The ground-state spin of Ni₄Cr₃ as a 7-site fragment of the triangular lattice

Sites 1, 2, 3, 5 are Ni²⁺ (s = 1); sites 4, 6, 7 are Cr³⁺ (s = 3/2). H = Σ J Sᵢ·Sⱼ over 9 bonds (model values, cm⁻¹):
J = 20 on 1–4, 2–4, 3–4, 3–6, 4–5, 5–7
J = 10 on 1–2, 1–3, 2–5
Without diagonalizing, which total spin from 1/2 to 17/2 has the least energy E(S)? M is the total Sᶻ.

Bounds are rounded outwards (lower ones down, upper ones up) unless marked “about”. Differences and the percentage come from the printed bounds.

Lieb–Mattis fails on the loop 1–2–4–1, with its 3 antiferromagnetic bonds. A best collinear state turns 4, 6, 7 down and frustrates 1–2, 1–3, 2–5, for an energy −210 + 2×30 = −150 and |M| = 1/2.

S(A) sums the spins on the sites A, and a ⊗ b → c gives the sizes of two spins and of their sum. In a coupled state Sᵢ acts as gᵢS(A) (projection theorem), with g = 1 at first. Joining A to B adds the energy K times the product S(A)·S(B), where K = Σ J gᵢgⱼ over the bonds between them:
  Align S(1,5) to 2: g = 1/2.
  Align S(2,3) to 2: g = 1/2.
  Align S(4,6) to 3: g = 1/2.
  S(2,3) with S(4,6), 2 ⊗ 3 → 1: product (2 − 6 − 12)/2 = −8, K = 3×20×(1/2)×(1/2) = 15, energy −120; g scales by (6 − 8)/2 = −1 and 2.
  S(2,3,4,6) with S₇, 1 ⊗ 3/2 → 5/2: product (8.75 − 2 − 3.75)/2 = 1.5, K = 0, energy 0; g scales by (2 + 1.5)/8.75 = 2/5 and 3/5.
  S(1,5) with S(2,3,4,6,7), 2 ⊗ 5/2 → 1/2: product (0.75 − 6 − 8.75)/2 = −7, K = 3×10×(−1/5)×(1/2) + 2×20×(2/5)×(1/2) + 20×(1/2)×(3/5) = 11, energy −77.
So min E ≤ −120 − 77 = −197, with S = 1/2. A matrix-product state certifies E(1/2) ≤ −207.18. Any sector with a lower bound above that is out.

Split H − 15M into solvable pieces, whose minima add up to a lower bound. M′ is a piece's own M:
  10 S₃·S₆ − 15M′ is least at 1 ⊗ 3/2 → 1/2: 10×(−2.5) − 15×(1/2) = −32.5; likewise S₅·S₇
  10 S₃·S(4,6) is least at 1 ⊗ 3 → 2: 10×(−4) = −40; likewise S₅·S(4,7)
  5 S(1,2,4)² − 15M′ is least at spin 1/2: 5×0.75 − 15×(1/2) = −3.75
  5 S(1,3,4)² is least at spin 1/2: 5×0.75 = 3.75; likewise S(2,4,5)²
Bonds in several pieces get their full J: 2×10 = 20 on 1–4, 3–4, 3–6 (and bonds equivalent by symmetry). The pieces' fields total 15 on every site. Subtract the squares' s(s+1) terms, 116.25. The sum is −2×32.5 − 2×40 − 3.75 + 2×3.75 − 116.25 = −257.5, so at M = S, E(S) ≥ −257.5 + 15S. That reaches −207.18 at S ≈ 3.35, and excludes S ≥ 7/2.

A moment bound minimizes ⟨H⟩ requiring only ⟨O†O⟩ ≥ 0 for spin polynomials O of a given degree (at degree 3, scalars and vectors on connected sites), and that S² acts as S(S+1) in the moments used. Optimality adds two facts about a sector's lowest state: ⟨[H, Sᵢ·Sⱼ×Sₖ]⟩ = 0, and ⟨[O, [H, O]]⟩ ≥ 0 for O = Σ c Sᵢ·Sⱼ. Certified bounds on E(S) (costs are for S = 1/2), with a dash where one wasn't run:
S | multiplets | degree 1 (12 moments, <0.1 s) ≥ | degree 2 (135, <0.1 s) ≥ | + optimality (135, 0.1 s) ≥ | + degree 3 (412, 0.4 s) ≥ | trial ≤
1/2 | 102 | −273.07 | −208.81 | −208.39 | −207.34 | −207.18
3/2 | 168 | −267.44 | −206.00 | −205.64 | −203.44 | −202.55
5/2 | 181 | −256.03 | −196.44 | – | – | –
7/2 | 150 | −239.21 | −175.42 | – | – | –
The spins not listed are already excluded.

Degree 1 removes none; degree 2 removes S = 3/2 and 5/2. E(1/2) is enclosed to 0.16 cm⁻¹ (0.077% of 207.18). So the ground state has S = 1/2, as the collinear state suggests. The lowest level of another spin lies between −203.44 + 207.18 = 3.74 and −202.55 + 207.34 = 4.79 cm⁻¹ higher. In H − hM, no higher spin crosses before h = 3.74 cm⁻¹, about 4.0 T at g = 2 (0.9337 cm⁻¹ per tesla).

Uncertified, symmetrized ⟨Sᵢ·Sⱼ⟩ at S = 1/2 in the last relaxation (trial state in brackets), for one bond of each symmetry class: 0.81 (0.83) on 1–2, 0.64 (0.65) on 1–3, −1.98 (−1.98) on 1–4, −1.42 (−1.42) on 3–4, −2.31 (−2.30) on 3–6.